Two protons and five neutrons in the 0g9/2 shell with a repulsion in J = 8 pairs alone: bounds on the lowest I = 23/2, T = 3/2 level

Two protons and five neutrons occupy one j = 9/2 orbit, a finite basis of 20 states. In MeV,
H = n₈,
where n_J counts the pairs of angular momentum J = 0, …, 9 (isospin 1 for even J, 0 for odd). The lowest level thus has as few J = 8 pairs as its quantum numbers permit. Bound E, the lowest of the 31 levels with total spin I = 23/2 and isospin T = 3/2.

Bounds are rounded outwards (lower ones down, upper ones up), and the certificate's collected terms down. Gaps and percentages come from the printed numbers.

⟨H⟩ depends only on the mean n_J ≥ 0, so minimizing it under any conditions that every state obeys bounds E from below. There are 7·6/2 = 21 pairs, so E ≥ 21·0 = 0. Written as a sum over pairs, T² fixes Y = n₀ + n₂ + n₄ + n₆ + n₈ at T(T + 1)/2 + 3·7·5/8 = 15. Likewise I² fixes X = 2 n₁ + 6 n₂ + 12 n₃ + 20 n₄ + 30 n₅ + 42 n₆ + 56 n₇ + 72 n₈ + 90 n₉ at I(I + 1) + 7·5·j(j + 1) = 575/4 + 3465/4 = 1010. These sum rules still give 0.00, at n₆ = 15, n₇ = 80/17 and n₉ = 22/17.

The square of the rank-k multipole operator (k = 2, …, 9) can't be negative. Recoupled into pairs, it is G_k = 7 + 2 Σ R_k(J) n_J ≥ 0, with R_k(J) = −10(−1)^J{9/2 9/2 J; 9/2 9/2 k} (a 6j symbol). The isovector one (k ≥ 1) is G′_k = 21 + 2 (Σ_(J even) − 3 Σ_(J odd)) R_k(J) n_J ≥ 0. The SO(5) quasi-spin Casimir gives n₀ = [(7 − v)(19 − v)/4 + t(t + 1) − 15/4]/10 at seniority v and reduced isospin t. State counting allows (v, t) = (3, 1/2), (5, 3/2), (5, 1/2) and (7, 3/2), with n₀ = 13/10, 7/10, 2/5 and 0, so n₀ ≤ 13/10.

Of these 18 inequalities the minimum violates three. Each step imposes the violated one that raises the bound most. Bounds come from the unrounded minima.
1. G₂ = 7 + (66 n₀ + 58 n₁ + 43 n₂ + 23 n₃ + n₄ − 19 n₅ − 32 n₆ − 32 n₇ − 12 n₈ + 36 n₉)/33 is −10.7 there. Imposing G₂ ≥ 0 gains nothing, but moves the minimum to n₀ ≈ 1.94, n₆ ≈ 13.06, n₇ ≈ 2.31 and n₉ ≈ 3.69.
2. G₇ = 7 − (43758 n₀ − 5746 n₁ − 21216 n₂ + 11424 n₃ + 11288 n₄ − 19176 n₅ + 12597 n₆ − 4603 n₇ + 927 n₈ − 81 n₉)/21879 is −3.90 there. Imposing G₇ ≥ 0 gains nothing, but moves the minimum to n₀ ≈ 0.766, n₂ ≈ 1.45, n₆ ≈ 12.78, n₇ ≈ 2.22 and n₉ ≈ 3.78.
3. G₆ = 7 + (858 n₀ + 130 n₁ − 416 n₂ − 160 n₃ + 328 n₄ + 104 n₅ − 365 n₆ + 247 n₇ − 75 n₈ + 9 n₉)/429 is −2.39 there. Imposing G₆ ≥ 0 gains nothing, but moves the minimum to n₀ ≈ 0.166, n₂ ≈ 0.838, n₄ ≈ 2.59, n₆ ≈ 11.40, n₇ ≈ 1.94 and n₉ ≈ 4.06.
4. G′₁ = 21 − (198 n₀ − 570 n₁ + 174 n₂ − 450 n₃ + 118 n₄ − 234 n₅ + 30 n₆ + 78 n₇ − 90 n₈ + 486 n₉)/99 is −8.8 there. Imposing G′₁ ≥ 0 gives E ≥ 0.72, at n₁ ≈ 0.537, n₄ ≈ 2.79, n₅ ≈ 0.935, n₆ ≈ 11.48, n₇ ≈ 0.500, n₈ ≈ 0.728 and n₉ ≈ 4.03.
5. G′₂ = 21 + (66 n₀ − 174 n₁ + 43 n₂ − 69 n₃ + n₄ + 57 n₅ − 32 n₆ + 96 n₇ − 12 n₈ − 108 n₉)/33 is −3.3 there. Imposing G′₂ ≥ 0 gives E ≥ 0.87, at n₀ ≈ 0.479, n₁ ≈ 0.0964, n₂ ≈ 0.0377, n₄ ≈ 2.01, n₅ ≈ 1.87, n₆ ≈ 11.60, n₈ ≈ 0.871 and n₉ ≈ 4.04.
Now all 18 hold. For a certificate, subtract the conditions with rounded multipliers, collect terms, and give all 21 pairs the lowest coefficient:
H ≥ H − 0.2045 G₂ − 0.1547 G₇ − 0.1398 G₆ − 0.1298 G′₁ − 0.0506 G′₂ − 0.7362 (Y − 15) − 0.01704 (X − 1010)
≥ 20.9720 − 0.9570 n₀ − 0.9571 n₁ − 0.9572 n₂ − 0.6983 n₃ − 0.9571 n₄ − 0.9572 n₅ − 0.9572 n₆ − 0.9140 n₇ − 0.9574 n₈ − 0.9574 n₉
≥ 20.9720 − 21·0.9574 ≥ 0.86. The unrounded certificate, which isn't printed, proves the stronger 0.87.
Leaving out one group at a time, the linear program falls to 0.00 without the G′_k, to 0.00 without the even-rank G_k and to 0.62 without the odd-rank G_k, and can spare seniority.

Trial states in this sector bound E from above. One of greatest G₂, with n_J ≈ 0.75, 0.55, 2.36, 0.71, 2.78, 0.57, 2.80, 1.00, 6.32, 3.17, gives E ≤ 6.32. The best I = 23/2, T = 3/2 vector in 135 determinants (30 ms), with n_J ≈ 0.23, 0.15, 1.21, 0.36, 2.81, 1.18, 6.60, 1.67, 4.16, 2.63, gives E ≤ 4.16. The best vector's excess of 3.30 MeV over 0.86 comes from the certificate's terms (multiplier times value in the unrounded state), led by 0.1298·7.96 for G′₁ (31%), 0.0506·11.9 for G′₂ (18%), 0.1547·3.55 for G₇ (17%), 0.2045·2.30 for G₂ (14%) and 0.1398·3.30 for G₆ (14%).

For O of the form a†a†a† (T1) or a†a†a (T2), the three-body terms of O†O + OO† ≥ 0 cancel, which leaves 49 matrix conditions on the n_J, of size ≤ 10. Step 5 violates 14, above all T2 at rank 13/2 and isospin 1/2. That one implies 40 n₀ − 43 n₁ + 29 n₂ − n₃ + 27 n₄ + 37 n₅ − 23 n₆ + 99 n₇ + 9 n₈ − 17 n₉ ≥ 0, where step 5 has −188, and this cut alone gives 1.33. With all 49, a minimum (uncertified) has n_J ≈ 0.34, 0.10, 0.96, 0.20, 2.31, 1.30, 8.64, 1.21, 2.76, 3.19.
conditions | E ≥ | gap | time
sum rules | 0.00 | 275% | <1 ms
linear program | 0.87 | 218% | 4 ms
+ T1 | 0.87 | 218% | 30 ms
+ T2 | 2.75 | 93% | 0.1 s
Gaps to the upper bound are shares of the 1.51 MeV of binding below 5.67, the mean energy of all T = 3/2 states. So 2.75 ≤ E ≤ 4.16 MeV, with the lower bound from the T2 row, whose own certificate isn't printed.

Nearby spins have these numbers of levels, two lower bounds and upper bound.
I | levels | linear program | + T1, T2 | E ≤
15/2 | 51 | 0.00 | 1.40 | 2.60
17/2 | 49 | 0.00 | 1.68 | 3.13
19/2 | 43 | 0.12 | 2.00 | 3.22
21/2 | 38 | 0.47 | 2.36 | 3.51
23/2 | 31 | 0.87 | 2.75 | 4.16
25/2 | 26 | 1.30 | 3.18 | 4.51
27/2 | 19 | 1.77 | 3.65 | 5.11
29/2 | 15 | 2.28 | 4.16 | 5.47
A further trial vector, of unrestricted spin, puts the lowest T = 3/2 level at or below 2.26. Run on all 21 possible spins, listed or not, the linear program leaves I ≤ 27/2 for it, the least bound among the rest being 2.28 at I = 29/2. Adding T1 and T2 leaves I ≤ 19/2, the least bound among the rest being 2.36 at I = 21/2.